Cutting 2,2′-binaphthyl into fragments: lower bounds in the extended Hubbard model

The molecule is C₂₀H₁₄, with the SMILES c1ccc2cc(-c3ccc4ccccc4c3)ccc2c1. Its 20 carbons, numbered in that order, have one π orbital each, and the 23 bonds are 1–2–…–16, 17–18–19–20, 1–20, 4–19, 6–17, 7–16 and 10–15. The Hamiltonian is H = −t Σ hᵢⱼ + U Σ nᵢ↑nᵢ↓ + V Σ (nᵢ − 1)(nⱼ − 1), where hᵢⱼ = Σσ (c†ᵢσ cⱼσ + h.c.) hops along a bond. Here t = 1, U = 3 and V = 0.5 on the bonds, so energies are in units of t.

We bound E₀, the lowest energy of this finite lattice model with 20 π electrons, using interacting pieces of at most six atoms.

Bounds are rounded outwards (lower ones down, upper ones up). Gaps and percentages come from the printed numbers.

From above, the best determinant found, which breaks spin symmetry with |n↑ − n↓| up to 0.49, gives −15.116 and a matrix-product state of bond dimension 300 gives E₀ ≤ −17.043, with a hopping energy of −25.5. For a lower bound, put xᵢ = nᵢ − 1 and qᵢ = xᵢ²/2. Since Σxᵢ = 0, the on-site terms equal 3Σqᵢ. If H is cut into pieces, E₀ is at least the sum of their lowest eigenvalues, each taken over all electron numbers N and spins S (Anderson's bound).

Start with the bonds. Each term is shared equally among those of the 23 pieces that contain it. Like pieces share a row.

piece | how many | N, S | energy ≥
−h₁₂ + (3/2)(q₁ + q₂) + (1/2)x₁x₂ | 8 | 2, 0 | −1.5616
−h₃₄ + (3/2)q₃ + q₄ + (1/2)x₃x₄ | 12 | 2, 0 | −1.6599
−h₄,₁₉ + q₄ + q₁₉ + (1/2)x₄x₁₉ | 3 | 2, 0 | −1.7656

So E₀ ≥ −8×1.5616 − 12×1.6599 − 3×1.7656 = −37.7084. The pieces' ground states disagree: ⟨q₄⟩ is 0.204 in {3, 4} but 0.219 in {4, 19} (the symmetry-averaged trial state has 0.182). Moving a little of a term to the piece where it contributes the higher energy raises the sum.

The next table tunes the shares, then adds a free-electron piece that spans the whole graph (its minimum is −Σ|one-electron levels|), and then lets overlapping pieces trade terms Sᵢ·Sⱼ, xᵢxⱼ and longer hops that cancel in the sum. A linking piece is a bond that those rings miss, with its neighbours if that makes at most six.

pieces | how many | atoms in each | equal | tuned | free piece | trades | gap/hopping energy | seconds
bonds | 23 | 2 | −37.71 | −37.68 | −25.43 | −25.43 | 33% | 1.5
stars (an atom and its neighbours) | 20 | 3–4 | −22.46 | −19.95 | −19.94 | −19.88 | 11% | 2.0
connected triples | 32 | 3 | −24.70 | −22.62 | −21.25 | −21.18 | 16% | 4.3
hexagons with linking pieces | 5 | 6 | −20.58 | −20.04 | −19.48 | −19.10 | 8.1% | 7.7
connected sets of four | 50 | 4 | −24.70 | −19.67 | −19.67 | −18.70 | 6.5% | 21
bonds with all their neighbours | 23 | 4–6 | −22.30 | −19.33 | −19.33 | −18.17 | 4.4% | 33

For the bonds with all their neighbours, the three steps remove 56%, 0% and 22% of the equal shares' gap. The connected sets of four end above the hexagons with linking pieces, although the latter have up to six atoms.

Here is a whole certificate on the hexagons with linking pieces, with the shares from the column “trades” rounded. Copies are images under the twofold symmetry of H. A piece's slack is its mean in the symmetry-averaged trial state less its bound.

piece | copies | N, S | energy ≥ | slack
−(h₁₂ + h₁,₂₀ + h₂₃) − 0.2(h₁₄ + h₄,₁₉) − 0.1h₂,₁₉ − 0.6(h₃₄ + h₁₉,₂₀) + 3(q₁ + q₂ + q₃ + q₂₀) + 1.2q₄ + 1.6q₁₉ + 0.5(x₁x₂ + x₁x₂₀ + x₂x₃ + x₃x₄ + x₁₉x₂₀) + 0.2x₄x₁₉ − 0.1S₄·S₁₉ | 2 | 6, 0 | −3.222 | 0.274
−0.5(h₄₅ + h₅₆ + h₆,₁₇) − 0.1h₄,₁₇ − 0.2(h₄,₁₉ + h₆,₁₉) − h₁₇,₁₈ − 0.6h₁₈,₁₉ + 1.8q₄ + 2.7q₅ + 2.8q₁₇ + 3q₁₈ + 1.4q₁₉ + 0.5(x₄x₅ + x₁₇x₁₈ + x₁₈x₁₉) + 0.3x₄x₁₉ − 0.1(x₅x₆ + x₅x₁₇) + 0.1S₄·S₁₉ − 0.3(S₅·S₆ + S₅·S₁₇ + S₆·S₁₇) | 2 | 6, 0 | −2.240 | 0.388
−0.4(h₅₆ + h₆,₁₇ + h₇₈ + h₇,₁₆) − 0.1(h₅₈ + h₅,₁₆ + h₈,₁₇ + h₁₆,₁₇) − h₆₇ + 0.3(q₅ + q₁₆) + 3(q₆ + q₇) + 0.2(q₈ + q₁₇) + 0.6(x₅x₆ + x₇x₁₆) + 0.1(x₅x₁₇ + x₈x₁₆) + 0.5(x₆x₇ + x₆x₁₇ + x₇x₈) + 0.3(S₅·S₆ + S₅·S₁₇ + S₆·S₁₇ + S₇·S₈ + S₇·S₁₆ + S₈·S₁₆) | 1 | 6, 0 | −1.987 | 0.227
0.2(h₁₄ + h₆,₁₉ + h₇,₁₀ + h₁₂,₁₅) + 0.1(h₂,₁₉ + h₄,₁₇ + h₅₈ + h₅,₁₆ + h₈,₁₅ + h₈,₁₇ + h₁₀,₁₃ + h₁₆,₁₇) − 0.4(h₃₄ + h₉,₁₀ + h₁₀,₁₁ + h₁₄,₁₅ + h₁₈,₁₉ + h₁₉,₂₀) − 0.5(h₄₅ + h₁₅,₁₆) − 0.6(h₄,₁₉ + h₁₀,₁₅) − 0.1(h₅₆ + h₆,₁₇ + h₇₈ + h₇,₁₆) | 1 | free | −6.315 | 0.631

So E₀ ≥ −2×3.222 − 2×2.240 − 1.987 − 6.315 = −19.226. The slacks of all copies add up to 2.182, which is this certificate's gap up to rounding, and 36% of that lies in the piece on {4, 5, 6, 17, 18, 19} and its image. The best entry in the table of all the cuts gives −18.17 ≤ E₀ ≤ −17.043.